Ground-state bootstrap of a soft mode with three components

On the whole of ℝ³, with ħ = 1, H = ½(p_x² + p_y² + p_z²) + V and
  V = 3(x² + y² + z²) + 0.25(x² + y² + z²)² + 0.5(x²y² + x²z² + y²z²) + 0.25x + xyz.
Bound the ground energy E₀ on both sides.

Bounds, including derived ones, are rounded outwards (lower ones down, upper ones up). Widths, growth factors and percentages come from the printed numbers, and keep two significant digits.

Expanded, V = 0.25x⁴ + x²y² + x²z² + 0.25y⁴ + y²z² + 0.25z⁴ + xyz + 3x² + 3y² + 3z² + 0.25x. The ground state is invariant under (y, z) → (−y, −z) and (y, z) → (z, y). The partial derivatives of V are
  V_x = x³ + 2xy² + 2xz² + yz + 6x + 0.25
  V_y = 2x²y + y³ + 2yz² + xz + 6y
  V_z = 2x²z + 2y²z + z³ + xy + 6z
Stationarity, ⟨[H, O]⟩ = 0, gives
  O = xp_x: ⟨p_x²⟩ = ⟨x⁴⟩ + 2⟨x²y²⟩ + 2⟨x²z²⟩ + ⟨xyz⟩ + 6⟨x²⟩ + 0.25⟨x⟩
  O = yp_y: ⟨p_y²⟩ = 2⟨x²y²⟩ + ⟨y⁴⟩ + 2⟨y²z²⟩ + ⟨xyz⟩ + 6⟨y²⟩
  O = p_x: ⟨x³⟩ + 2⟨xy²⟩ + 2⟨xz²⟩ + ⟨yz⟩ + 6⟨x⟩ + 0.25 = 0
So E₀ = ⟨ε⟩, with ε = 0.75x⁴ + 3x²y² + 3x²z² + 0.75y⁴ + 3y²z² + 0.75z⁴ + 2.5xyz + 6x² + 6y² + 6z² + 0.375x.

Every state has ⟨O†O⟩ ≥ 0, and the ground state also has ⟨O†[H, O]⟩ ≥ 0, as O cannot lower its energy. For O = ∂_x + W, with a polynomial W, these are ⟨P⟩ ≥ 0 and ⟨N⟩ ≥ 0, where
  P = xV_x + W² − W_x, N = ½V_xx − 2WV_x + 0.5|∇W|², and likewise in the other variables.

From below:
  O = ∂_x + 0.1 + 2.6x + 0.2yz: P₁ = x⁴ + 2x²y² + 2x²z² + 0.04y²z² + 2.04xyz + 12.76x² + 0.04yz + 0.77x − 2.59
  O = ∂_y + 2.6y + 0.1xz: P₂ = 2x²y² + 0.01x²z² + y⁴ + 2y²z² + 1.52xyz + 12.76y² − 2.6
  O = ∂_z + 2.6z + 0.1xy: P₃ = 0.01x²y² + 2x²z² + 2y²z² + z⁴ + 1.52xyz + 12.76z² − 2.6
  ε − 0.5P₁ − 0.5P₂ − 0.5P₃ = 0.25x⁴ + 0.995x²y² + 0.995x²z² + 0.25y⁴ + 0.98y²z² + 0.25z⁴ − 0.04xyz − 0.38x² − 0.38y² − 0.02yz − 0.38z² − 0.01x + 3.895
This equals 3.74 + Σ vᵀGv, where the positive pivots of G's Gaussian elimination show that it is a sum of squares:
  v = (z², yz, y², x², x, 1), G = [0.25, 0, 0.243, 0.245, 0, −0.19; 0, 0.494, 0, 0.033, −0.02, −0.01; 0.243, 0, 0.25, 0.245, 0, −0.19; 0.245, 0.033, 0.245, 0.25, 0, −0.193; 0, −0.02, 0, 0, 0.006, −0.005; −0.19, −0.01, −0.19, −0.193, −0.005, 0.155], pivots ≈ 0.25, 0.49, 0.014, 0.0043, 0.0048, 0.0016
  v = (xz, xy), G = [0.505, −0.033; −0.033, 0.505], pivots ≈ 0.51, 0.50
Hence E₀ ≥ 3.74.

From above:
  O = ∂_x + 2.7x: N₄ = −5.4x⁴ − 10.8x²y² − 10.8x²z² − 5.4xyz − 30.9x² + y² + z² − 1.35x + 6.645
  O = ∂_y + 2.7y: N₅ = −10.8x²y² − 5.4y⁴ − 10.8y²z² − 5.4xyz + x² − 30.9y² + z² + 6.645
  O = ∂_z + 2.7z: N₆ = −10.8x²z² − 10.8y²z² − 5.4z⁴ − 5.4xyz + x² + y² − 30.9z² + 6.645
  −ε − 0.195N₄ − 0.195N₅ − 0.195N₆ + 0.017V_x = 0.303x⁴ + 1.212x²y² + 1.212x²z² + 0.303y⁴ + 1.212y²z² + 0.303z⁴ + 0.017x³ + 0.034xy² + 0.659xyz + 0.034xz² − 0.3645x² − 0.3645y² + 0.017yz − 0.3645z² − 0.00975x − 3.883075
This equals −4.01 + Σ vᵀGv:
  v = (z², yz, y², x², x, 1), G = [0.303, 0, 0.301, 0.3005, 0.0092, −0.19285; 0, 0.61, 0, −0.005, 0.1095, 0.00582; 0.301, 0, 0.303, 0.3005, 0.0092, −0.19285; 0.3005, −0.005, 0.3005, 0.303, 0.0085, −0.193; 0.0092, 0.1095, 0.0092, 0.0085, 0.0215, −0.004875; −0.19285, 0.00582, −0.19285, −0.193, −0.004875, 0.126925], pivots ≈ 0.30, 0.61, 0.0040, 0.0040, 0.0015, 0.0034
  v = (xz, xy, z, y), G = [0.611, 0.005, 0.0078, 0.11; 0.005, 0.611, 0.11, 0.0078; 0.0078, 0.11, 0.0212, 0.00268; 0.11, 0.0078, 0.00268, 0.0212], pivots ≈ 0.61, 0.61, 0.0013, 0.0013
Hence E₀ ≤ 4.01.

Give weight 1 to x, y and z and weight 2 to each momentum. Both conditions, for all O up to a total weight, and stationarity, for products of two such O, form a semidefinite program in the moments. Its least and greatest ⟨H⟩ bound E₀, and its duals are checked exactly. The width between the bounds is relative to the zero-point energy, E₀ − min V ≈ 3.87.

constraints | free moments | lower | upper | width | seconds
⟨V⟩ with position moments only | 13 | −0.0053 | none | — | 0.03
weight 2, without ⟨O†[H, O]⟩ ≥ 0 | 12 | 3.75 | none | — | 0.04
weight 2 (13 operators) | 17 | 3.75 | 4.00 | 0.065 | 0.08
weight 3 (32 operators) | 45 | 3.86494 | 3.8674 | 6.4×10⁻⁴ | 0.3
weight 4 (71 operators) | 85 | 3.86505002 | 3.8650535 | 9.0×10⁻⁷ | 2
weight 5 (140 operators) | 165 | 3.86505012 | 3.86505013 | 2.6×10⁻⁹ | 16

Trial states give E₀ ≤ 3.8670 (Hartree product) and E₀ ≤ 3.86505013 (24 oscillator states a variable). The bootstrap's upper bound passes the first at weight 4.

With constraints left out at weight 3, each bound's distance from the opposite end of the best interval, [3.86505012, 3.86505013], grows by the factor in brackets:

restriction | lower | upper
no O above weight 2 mixes variables | 3.813 (×470) | 3.928 (×27)
⟨O†O⟩ only without momenta | 2.25 (×15000) | 3.97 (×45)
⟨O†[H, O]⟩ ≥ 0 only to weight 2, stationarity kept | 3.75 (×1000) | 4.00 (×57)
no O of weight 3 acts on x | 3.812 (×480) | 3.929 (×27)
no O of weight 3 acts on y or z | 3.777 (×800) | 3.98 (×49)

The same constraints bound other means. The further columns are uncertified.

mean of | certified at weight 3 | a loose optimum at weight 2, without ⟨O†[H, O]⟩ ≥ 0 | Hartree product state
x | [−0.03464, −0.03426] | −0.034 | −0.034
x² | [0.18637, 0.18677] | 0.20 | 0.19
y² | [0.18520, 0.18558] | 0.19 | 0.19
x²y² | [0.03373, 0.03461] | 0.00023 | 0.035
yz | [0.00019, 0.00058] | 0.00049 | 0 within 10⁻⁴
x⁴ | [0.1032, 0.1058] | 0.12 | 0.10
p_x² | [1.3488, 1.3506] | 1.28 | 1.35

O = y + z − 0.04xy − 0.04xz − 0.03x²y − 0.03x²z − 0.02y³ − 0.03y²z − 0.03yz² − 0.02z³ has zero mean, ⟨O[H, O]⟩ ≤ 0.9598 and ⟨O²⟩ ≥ 0.356, so E₁ − E₀ ≤ 2.697 (diagonalization gives 2.688). The variance of y is at least 0.185, so the dipole sum rule makes its polarizability at least 4 × 0.185² ≥ 0.136. A Gaussian with variances 0.19, 0.19 and 0.19, centred at (−0.03, 0, 0), gives E₀ ≤ 3.86901, above the best upper bound by 0.10% of the zero-point energy.